Cutting a C₁₂H₁₀ hydrocarbon with one square and one pentagon into fragments: lower bounds in the Hubbard model

The molecule is C₁₂H₁₀, with the SMILES C=CC(=C)C1=C2C=CC2=CC1=C. Its 12 carbons, numbered in that order, have one π orbital each, and the 13 bonds are 1–2–3–4, 5–6–…–12, 3–5, 5–11 and 6–9. The Hamiltonian is H = −t Σ hᵢⱼ + U Σ nᵢ↑nᵢ↓, where hᵢⱼ = Σσ (c†ᵢσ cⱼσ + h.c.) hops along a bond. Here t = 1 and U = 4, so energies are in units of t.

We bound E₀, the lowest energy of this finite lattice model with 12 π electrons, using interacting pieces of at most six atoms.

Bounds are rounded outwards (lower ones down, upper ones up), unless marked “about”. Gaps and percentages come from the printed numbers.

From above, the best determinant found, which breaks spin symmetry with |n↑ − n↓| up to 0.89, gives −5.556 and a Lanczos vector of spin 0 over 853,776 determinants gives E₀ ≤ −6.980, with a hopping energy of −11.7. For a lower bound, put xᵢ = nᵢ − 1 and qᵢ = xᵢ²/2. Since Σxᵢ = 0, the on-site terms equal 4Σqᵢ, and any multiple μΣxᵢ can be subtracted. If H is cut into pieces, E₀ is at least the sum of their lowest eigenvalues, each taken over all electron numbers N and spins S (Anderson's bound).

Start with the squares and pentagons with linking pieces. A linking piece is a bond that those rings miss, with its neighbours if that makes at most six. Each term is shared equally among those of the five pieces that contain it. Here μ = 0.

piece | how many | N, S | energy ≥
−h₁₂ − (1/2)(h₂₃ + h₃₄ + h₃₅) + 4q₁ + 2(q₂ + q₃ + q₄) + q₅ | 1 | 5, 1/2 | −1.8002
−(1/2)(h₂₃ + h₃₄ + h₃₅ + h₅₆) − (1/3)h₅,₁₁ + 2(q₂ + q₃ + q₄) + q₅ + (4/3)(q₆ + q₁₁) | 1 | 6, 0 | −1.4665
−(1/2)(h₅₆ + h₆₉ + h₁₀,₁₁) − (1/3)h₅,₁₁ − h₉,₁₀ + q₅ + (4/3)(q₆ + q₁₁) + 2(q₉ + q₁₀) | 1 | 5, 1/2 | −2.1765
−(1/3)h₅,₁₁ − (1/2)h₁₀,₁₁ − h₁₁,₁₂ + q₅ + 2q₁₀ + (4/3)q₁₁ + 4q₁₂ | 1 | 4, 1 | −1.2865
−(h₆₇ + h₇₈ + h₈₉) − (1/2)h₆₉ + (4/3)q₆ + 4(q₇ + q₈) + 2q₉ | 1 | 4, 0 | −2.2407

So E₀ ≥ −1.8002 − 1.4665 − 2.1765 − 1.2865 − 2.2407 = −8.9704. The pieces' ground states disagree: ⟨h₃₅⟩ is 0.71 in {2, 3, 4, 5, 6, 11} but 1.29 in {1, 2, 3, 4, 5} (the trial state has 0.68), and ⟨q₅⟩ is 0.024 in {5, 10, 11, 12} but 0.157 in {2, 3, 4, 5, 6, 11} (the trial state has 0.118). Moving a little of a term to the piece where it contributes the higher energy raises the sum.

The next table tunes the shares, then adds a free-electron piece that spans the whole graph (its minimum is −Σ|one-electron levels|), and then lets overlapping pieces trade terms Sᵢ·Sⱼ, xᵢxⱼ and longer hops that cancel in the sum. Each entry has its own tuned μ. A piece that lies inside a larger one is dropped.

pieces | how many | atoms in each | equal | tuned | free piece | trades | gap/hopping energy | seconds
bonds | 13 | 2 | −16.810 | −16.636 | −12.084 | −12.084 | 44% | 2.6
stars (an atom and its neighbours) | 9 | 3–4 | −9.819 | −8.417 | −8.389 | −8.334 | 12% | 4.6
connected triples | 19 | 3 | −11.243 | −10.149 | −9.664 | −9.557 | 22% | 6.1
squares and pentagons with linking pieces | 5 | 4–6 | −8.971 | −8.088 | −8.088 | −7.974 | 8.5% | 11
connected sets of four | 29 | 4 | −11.041 | −8.033 | −8.033 | −7.784 | 6.9% | 36
bonds with all their neighbours | 7 | 5–6 | −9.332 | −7.521 | −7.521 | −7.329 | 3.0% | 34

For the bonds with all their neighbours, the three steps remove 77%, 0% and 8% of the equal shares' gap. The connected sets of four end above the squares and pentagons with linking pieces, although the latter have up to six atoms. Without the free piece, the tuned bonds do worse than simply dropping U, which gives about −15.09.

Here is a whole certificate on the bonds with all their neighbours, with the shares from the column “tuned” rounded. Here μ = 0. Two pieces are left with no terms. A piece's slack is its mean in the trial state less its bound.

piece | copies | N, S | energy ≥ | slack
−h₁₂ − 0.8h₂₃ − 0.55h₃₄ − 0.3h₃₅ + 4q₁ + 4.05q₂ + 2.25q₃ + 2.1q₄ − 0.05q₅ | 1 | 5, 1/2 | −1.637 | 0.017
−0.2h₂₃ − 0.45h₃₄ − 0.5h₃₅ − 0.3h₅₆ − 0.25h₅,₁₁ − 0.05q₂ + 1.8q₃ + 1.9q₄ + 2.45q₅ + 0.05q₆ | 1 | 5, 1/2 or 7, 1/2 | −0.982 | 0.114
−0.2(h₃₅ + h₁₀,₁₁) − 0.3(h₅₆ + h₁₁,₁₂) − 0.4h₅,₁₁ − 0.05q₃ + 2.1q₅ + 0.15q₆ + 0.05q₁₀ + 1.35q₁₁ + 1.25q₁₂ | 1 | 5, 1/2 or 7, 1/2 | −0.829 | 0.121
−0.4h₅₆ − (h₆₇ + h₆₉ + h₇₈ + h₈₉) − 0.55h₉,₁₀ − 0.4q₅ + 3.8(q₆ + q₉) + 4(q₇ + q₈) + 0.4q₁₀ | 1 | 6, 0 | −2.681 | 0.175
−0.35h₅,₁₁ − 0.45h₉,₁₀ − 0.8h₁₀,₁₁ − 0.7h₁₁,₁₂ − 0.1q₅ + 0.2q₉ + 3.55q₁₀ + 2.65q₁₁ + 2.75q₁₂ | 1 | 4, 0 or 6, 0 | −1.410 | 0.132

So E₀ ≥ −1.637 − 0.982 − 0.829 − 2.681 − 1.410 = −7.539. The slacks add up to 0.559, which is this certificate's gap, and 31% of that lies in the piece on {5, 6, 7, 8, 9, 10}. The best entry in the table of all the cuts gives −7.329 ≤ E₀ ≤ −6.980.